Be³⁺ at the focus of a paraboloid and in an electric field of 20: from a local energy fitted at a few configurations to a proof

An electron moves at distance r from a nucleus of charge 4 fixed at the origin. An electric field of 20 is parallel to z. A hard wall confines it to r − z ≤ 0.4. E is the ground-state energy. In atomic units
  H = −∇²/2 + V, with V = 20z − 4/r.
A large variational calculation gives E ≈ 6.2192 (computed). The task is to prove a lower bound without a basis set.

The configurations are |z| ≤ r with r − z ≤ 0.4. The lowest state is unique and has no nodes, so it is a function of r and z. With Δ = ∇²,
  |∇r|² = 1, |∇z|² = 1, ∇r·∇z = z/r, Δr = 2/r, Δz = 0.

The local energy of φ = exp(−S) is
  W = Hφ/φ = V + ΔS/2 − |∇S|²/2.
For any state ψ of this form, integration by parts gives ⟨ψ|H − W|ψ⟩ = ∫|∇ψ − ψ∇φ/φ|²/2 ≥ 0, so E ≥ inf W (Barta's inequality). Here S must be finite inside the region. It may have cusps, but no kink across a surface, which would add a delta function to W. It is easy to choose the coefficients that maximize the lowest W on a sample of configurations, but that proves nothing, since the optimum tends to push W down wherever it is not sampled. So minimize W numerically to find a counterexample, a simple configuration where W is lower, add it to the sample, and optimize again. The coefficients are rounded one at a time, optimizing the rest again. Rounding can lower W a little. The final bound is a round number just below inf W, and its gap to E comes from the printed numbers. Where W can diverge, the constraint is that its leading coefficient is not negative. Limits are for ε → 0⁺.

Take S = αr + βz + γ ln(0.4 − r + z) + δ/(2 + r + z) + η(r − z)², for which
  ∂S/∂r = α + 2η(r − z) − δ/(2 + r + z)² − γ/(0.4 − r + z),
  ∂S/∂z = β − 2η(r − z) − δ/(2 + r + z)² + γ/(0.4 − r + z),
  ΔS = 2α/r + 4η(r − z)/r + 4η − 4ηz/r − 2δ/(r(2 + r + z)²) + 4δ/(2 + r + z)³ + 4δz/(r(2 + r + z)³) − 2γ/(r(0.4 − r + z)) − 2γ/(0.4 − r + z)² + 2γz/(r(0.4 − r + z)²).
The last two terms of S were picked by scanning about 18 simple ones, with constants sized from the variational wave function. That scan already optimized S over all configurations, and proved E ≥ 5.75 with
  S = 3.55r + 2.003z − ln(0.4 − r + z) + 8.2/(2 + r + z) + 0.4(r − z)².
Here the coefficients are found again from a sample, and the known optimum's gap to E sets how finely to round, and when to stop.

Begin with a sample of typical configurations, drawn at random from the variational wave function and moved to the nearest points of a coarse grid:
  r = 0.4, z = 0.4 (along +z): W ≈ −2 + 2.5α − 6.25γ − 0.1367δ − (0.7071α + 0.7071β − 0.1804δ)²
  r = 0.24, z = 0.16 (at 48° to +z): W ≈ −13.467 + 4.1667α − 16.276γ − 0.48225δ + 1.3333η − (0.70711α + 0.4714β − 0.73657γ − 0.2046δ + 0.037712η)² − (0.52705β + 1.647γ − 0.091501δ − 0.084327η)²
  r = 0.44, z = 0.36 (at 35° to +z): W ≈ −1.8909 + 2.2727α − 8.8778γ − 0.12424δ + 0.72727η − (0.70711α + 0.57854β − 0.40177γ − 0.16399δ + 0.02057η)² − (0.40656β + 1.2705γ − 0.051857δ − 0.065049η)²
  r = 0.2, z = 0 (at 90° to +z): W ≈ −20 + 5α − 50γ − 0.845229δ + 4η − (0.707107α − 3.53553γ − 0.146096δ + 0.282843η)² − (0.707107β + 3.53553γ − 0.146096δ − 0.282843η)²
  r = 0.64, z = 0.56 (at 29° to +z): W ≈ 4.95 + 1.563α − 6.104γ − 0.03815δ + 0.5η − (0.7071α + 0.6187β − 0.2762γ − 0.1295δ + 0.01414η)² − (0.3423β + 1.07γ − 0.03343δ − 0.05477η)²
  r = 0.3, z = 0.1 (at 71° to +z): W = −α²/2 − αβ/3 + 10αγ/3 + 25αδ/108 − 4αη/15 − β²/2 − 10βγ/3 + 25βδ/108 + 4βη/15 − 50γ²/3 + 8γη/3 − 625δ²/15552 − 8η²/75 + 10α/3 − 100γ/3 − 125δ/324 + 8η/3 − 34/3

Round 1. The best coefficients for the sample are about η = −34, δ = 31, γ = −9.94, β = 26.25 and α = −16.476, and the lowest W in it is then 12.93. That is above the computed E, so W must be lower somewhere else.
A counterexample is r = 0.2, z = 2ε − 0.2 (at the wall, along −z), where
  ε²W → −γ²/2 − γ/2.
With these coefficients that is −44, so W → −∞. Add it to the sample.

Round 2. The best coefficients for the sample are about η = 2.4, δ = 29, γ = −1, β = 5.653 and α = 4.47, and the lowest W in it is then 7.75. That is above the computed E, so W must be lower somewhere else.
A counterexample is r = ε, z = ε (at the origin, along +z), where
  εW → α − 5γ/2 − δ/4 − 4.
With these coefficients that is −4.3, so W → −∞. Add it to the sample.

Round 3. The best coefficients for the sample are about η = 0.35, δ = 8.5, γ = −1, β = 2.08 and α = 3.625, and the lowest W in it is then 5.90.
A counterexample is r = 0.3, z = 0.3 (along +z), where
  W ≈ −7.333 + 3.333α − 8.333γ − 0.2655δ − (0.7071α + 0.7071β − 0.2092δ)².
With these coefficients that is 5.74. Add it to the sample.

Round 4. The best coefficients for the sample are about η = 0.22, δ = 8.7, γ = −1, β = 2.08 and α = 3.68, and the lowest W in it is then 5.88.
A counterexample is r = 0.05, z = −0.05 (along −z), where
  W ≈ −81 + 20α − 88.89γ − 5δ + 8η − (0.7071α − 0.7071β − 4.714γ + 0.2828η)².
With these coefficients that is 4.85. Add it to the sample.

Round 5. The best coefficients for the sample are about η = 0.45, δ = 9.1, γ = −1, β = 2.18 and α = 3.78, and the lowest W in it is then 5.84.
A counterexample is r = 0.1, z = −0.1 (along −z), where
  W ≈ −42 + 10α − 100γ − 2.5δ + 8η − (0.7071α − 0.7071β − 7.071γ + 0.5657η)².
With these coefficients that is 5.13. Add it to the sample.

Round 6. The best coefficients for the sample are about η = 0.33, δ = 8.1, γ = −1, β = 1.972 and α = 3.54, and the lowest W in it is then 5.79.
A counterexample is r = 0.08, z = −0.08 (along −z), where
  W ≈ −51.6 + 12.5α − 86.81γ − 3.125δ + 8η − (0.7071α − 0.7071β − 5.893γ + 0.4525η)².
With these coefficients that is 5.65. Add it to the sample.

Round 7. The best coefficients for the sample are about η = 0.4, δ = 8, γ = −1, β = 1.953 and α = 3.5, and the lowest W in it is then 5.78.
No configuration is much lower now. With S = 3.5r + 1.953z − ln(0.4 − r + z) + 8/(2 + r + z) + 0.4(r − z)², the inequality W ≥ 5.73, with its denominators cleared, was verified rigorously for all configurations by Bernstein subdivision. That proves E ≥ 5.73, which leaves a gap of 0.49 to the computed E. This bound is worse than the 5.75 that the scan had already proved. Without rounding, the lowest W in the sample could reach 5.78 (computed). So no coefficients can give more than about that, and the rest of the gap needs more terms.